A quantum Hall bilayer at total filling 2/5 of the lowest Landau level, with Yukawa repulsion

Spin-polarized electrons, half in each of two infinite planes, are confined to the lowest Landau level, at total filling ν = 2/5, with no tunnelling. Lengths are in magnetic lengths ℓ, and energies in e²/ℓ. The pair potential is v(r) = exp(−0.4r)/r, with transform v̂(k) = 2π/√(k² + 0.16). Between the layers it is v_o = v(√(r² + d²)), for separations d = 0.3, 0.8 and 3. We bound ε, the least interaction energy per particle less the uniform mean field, in this projected model.

Bounds are rounded outwards: lower ones and their terms down, and upper ones (the trial states' energies) up. Gaps and percentages come from the printed numbers.

A particle has on average aₘ ≥ 0 partners of relative angular momentum m in its own layer, and bₘ ≥ 0 in the other. The guiding centres Rⱼ have three nonnegative structure factors s = ⟨|Σⱼσⱼ exp(ik·Rⱼ)|²⟩/N, averaged over angles. In s₊, σ = 1 and the mean density's peak is removed; in s₋, σ = ±1 by layer; and in sₓ, σ flips the layer. With [f] = ∫s f exp(−x/2) dx, x = k² and Laguerre's Lₘ(x),

aₘ = 2/5 − 2(−1)ᵐ + ([Lₘ]₊ + [Lₘ]₋)/2, bₘ = 2/5 + ([Lₘ]₊ − [Lₘ]₋)/2, [Lₘ]ₓ = (−1)ᵐ(2 − bₘ).

The last relation holds because swapping a pair's labels is, by the statistics, swapping its positions. Likewise aₘ = 0 for even m. With U_± = (v̂ ± v̂_o)/(8π), ε = ε₀ + ([U₊]₊ + [U₋]₋)/2, where ε₀ = −½∫(U₊ + U₋) exp(−x/2) dx = −0.46784, rounded down. Since s ≥ 0, any W ≤ U has [W] ≤ [U], and any Y ≥ 0 has [Y] ≥ 0. A certificate is a W whose moment the constraints bound from below. Interval arithmetic proves each inequality for all x > 0.

d = 0.3.
W₊ = 0.2945L₀ + 0.037L₁ = 0.3315 − 0.037x ≤ U₊
W₋ = 0.0635L₀ + 0.003L₁ = 0.0665 − 0.003x ≤ U₋
Y = 0.001L₀ ≥ 0

x | 0.5 | 1 | 2 | 3.3 | 7 | 10 | 15
U₊ | 0.5489 | 0.4001 | 0.2796 | 0.2113 | 0.1353 | 0.1086 | 0.0842
W₊ | 0.3130 | 0.2945 | 0.2575 | 0.2094 | 0.0725 | −0.0385 | −0.2235
U₋ | 0.0666 | 0.0641 | 0.0607 | 0.0575 | 0.0516 | 0.0483 | 0.0442
W₋ | 0.0650 | 0.0635 | 0.0605 | 0.0566 | 0.0455 | 0.0365 | 0.0215
Y | 0.0010 | 0.0010 | 0.0010 | 0.0010 | 0.0010 | 0.0010 | 0.0010

So [W₊]₊ + [W₋]₋ − [Y]ₓ = 0.634 − 0.663ν + 0.232b₀ + 0.04a₁ + 0.034b₁, and ε ≥ −0.46784 + 0.18440 = −0.28344.

d = 0.8.
W₊ = 0.2335L₀ + 0.03L₁ = 0.2635 − 0.03x ≤ U₊
W₋ = 0.1305L₀ + 0.013L₁ = 0.1435 − 0.013x ≤ U₋

x | 0.5 | 1 | 2 | 3.3 | 7 | 10 | 15
U₊ | 0.4684 | 0.3302 | 0.2226 | 0.1647 | 0.1044 | 0.0846 | 0.0671
W₊ | 0.2485 | 0.2335 | 0.2035 | 0.1645 | 0.0535 | −0.0365 | −0.1865
U₋ | 0.1471 | 0.1341 | 0.1176 | 0.1041 | 0.0824 | 0.0723 | 0.0614
W₋ | 0.1370 | 0.1305 | 0.1175 | 0.1006 | 0.0525 | 0.0135 | −0.0515

So [W₊]₊ + [W₋]₋ = 0.642 − 0.527ν + 0.103b₀ + 0.043a₁ + 0.017b₁, and ε ≥ −0.46784 + 0.21560 = −0.25224.

d = 3.
W₊ = 0.195L₀ + 0.03L₁ = 0.225 − 0.03x ≤ U₊
W₋ = W₊ ≤ U₋

x | 0.5 | 1 | 2.4 | 2.7 | 4 | 7 | 10 | 15
U₊ | 0.3346 | 0.2413 | 0.1575 | 0.1488 | 0.1228 | 0.0935 | 0.0784 | 0.0642
W₊ | 0.2100 | 0.1950 | 0.1530 | 0.1440 | 0.1050 | 0.0150 | −0.0750 | −0.2250
U₋ | 0.2808 | 0.2229 | 0.1550 | 0.1469 | 0.1223 | 0.0934 | 0.0784 | 0.0642

So [W₊]₊ + [W₋]₋ = 0.66 − 0.45ν + 0.06a₁, and ε ≥ −0.46784 + 0.24000 = −0.22784.

Upper bounds come from Hartree–Fock states. In a coherent one every electron is in the layers' even superposition, and in a staggered one each layer has its own shifted copy of the pattern.

State | d = 0.3 | d = 0.8 | d = 3
coherent uniform occupation | −0.1622 | −0.1365 | −0.1018
coherent stripes | −0.2279 (period 4) | −0.1970 (period 4.1) | −0.1435 (period 4.1)
coherent triangular Wigner crystal | −0.2406 | −0.2084 | −0.1513
coherent triangular crystal of 2-particle bubbles | −0.2218 | −0.1922 | −0.1409
staggered stripes | −0.2269 (period 8) | −0.1944 (period 7.4) | −0.1614 (period 4.9)
staggered triangular Wigner crystal | −0.2182 | −0.2015 | −0.1833
staggered square Wigner crystal | −0.2353 | −0.2117 | −0.1828

Optimized lower bounds follow, first from the pair constraints up to a given m, and last with one group of them left out.

Constraints | d = 0.3 | d = 0.8 | d = 3 | Time
s ≥ 0 alone | −0.4679 | −0.4679 | −0.4679 | –
m ≤ 1 | −0.2812 | −0.2520 | −0.2232 | 0.06 s
m ≤ 3 | −0.2766 | −0.2430 | −0.1995 | 0.1 s
m ≤ 5 | −0.2766 | −0.2430 | −0.1950 | 0.1 s
m ≤ 7 | −0.2764 | −0.2429 | −0.1946 | 0.2 s
m ≤ 11 | −0.2759 | −0.2424 | −0.1946 | 0.3 s
m ≤ 15 | −0.2757 | −0.2421 | −0.1945 | 0.4 s
m ≤ 19 | −0.2757 | −0.2421 | −0.1945 | 0.4 s
m ≤ 19 without the statistics' zeros | −0.2761 | −0.2421 | −0.1946 | –
m ≤ 18 without aₘ ≥ 0 | −0.3029 | −0.2800 | −0.2658 | –
m ≤ 19 without bₘ ≥ 0 | −0.3717 | −0.2818 | −0.1962 | –
m ≤ 19 without sₓ ≥ 0 | −0.2757 | −0.2421 | −0.1945 | –

With gaps relative to the best trial energy:
At d = 0.3, −0.2757 ≤ ε ≤ −0.2406 (15%).
At d = 0.8, −0.2421 ≤ ε ≤ −0.2117 (14%).
At d = 3, −0.1945 ≤ ε ≤ −0.1833 (6.1%).

The first amplitudes at the relaxations' optima are uncertified, and 0 means under 0.0005.

m | 0 | 1 | 2 | 3 | 4 | 5 | 6 | 7
pseudopotential Vₘ in a layer | 0.594 | 0.192 | 0.107 | 0.0704 | 0.0501 | 0.0376 | 0.0292 | 0.0232
d = 0.3, Vₘ across | 0.464 | 0.185 | 0.105 | 0.0695 | 0.0497 | 0.0373 | 0.0290 | 0.0231
d = 0.3, aₘ | 0 | 0 | 0 | 0.04 | 0 | 1.87 | 0 | 0
d = 0.3, bₘ | 0 | 0 | 0 | 0.80 | 3.45 | 0.004 | 0 | 0
d = 0.8, Vₘ across | 0.315 | 0.157 | 0.0958 | 0.0650 | 0.0471 | 0.0357 | 0.0279 | 0.0223
d = 0.8, aₘ | 0 | 0 | 0 | 0 | 0 | 1.90 | 0 | 0
d = 0.8, bₘ | 0 | 0 | 0 | 0.86 | 3.40 | 0 | 0 | 0
d = 3, Vₘ across | 0.0711 | 0.0525 | 0.0401 | 0.0314 | 0.0251 | 0.0204 | 0.0169 | 0.0141
d = 3, aₘ | 0 | 0 | 0 | 0 | 0 | 0 | 0 | 1.53
d = 3, bₘ | 0 | 0 | 0 | 3.26 | 0.20 | 0 | 0 | 0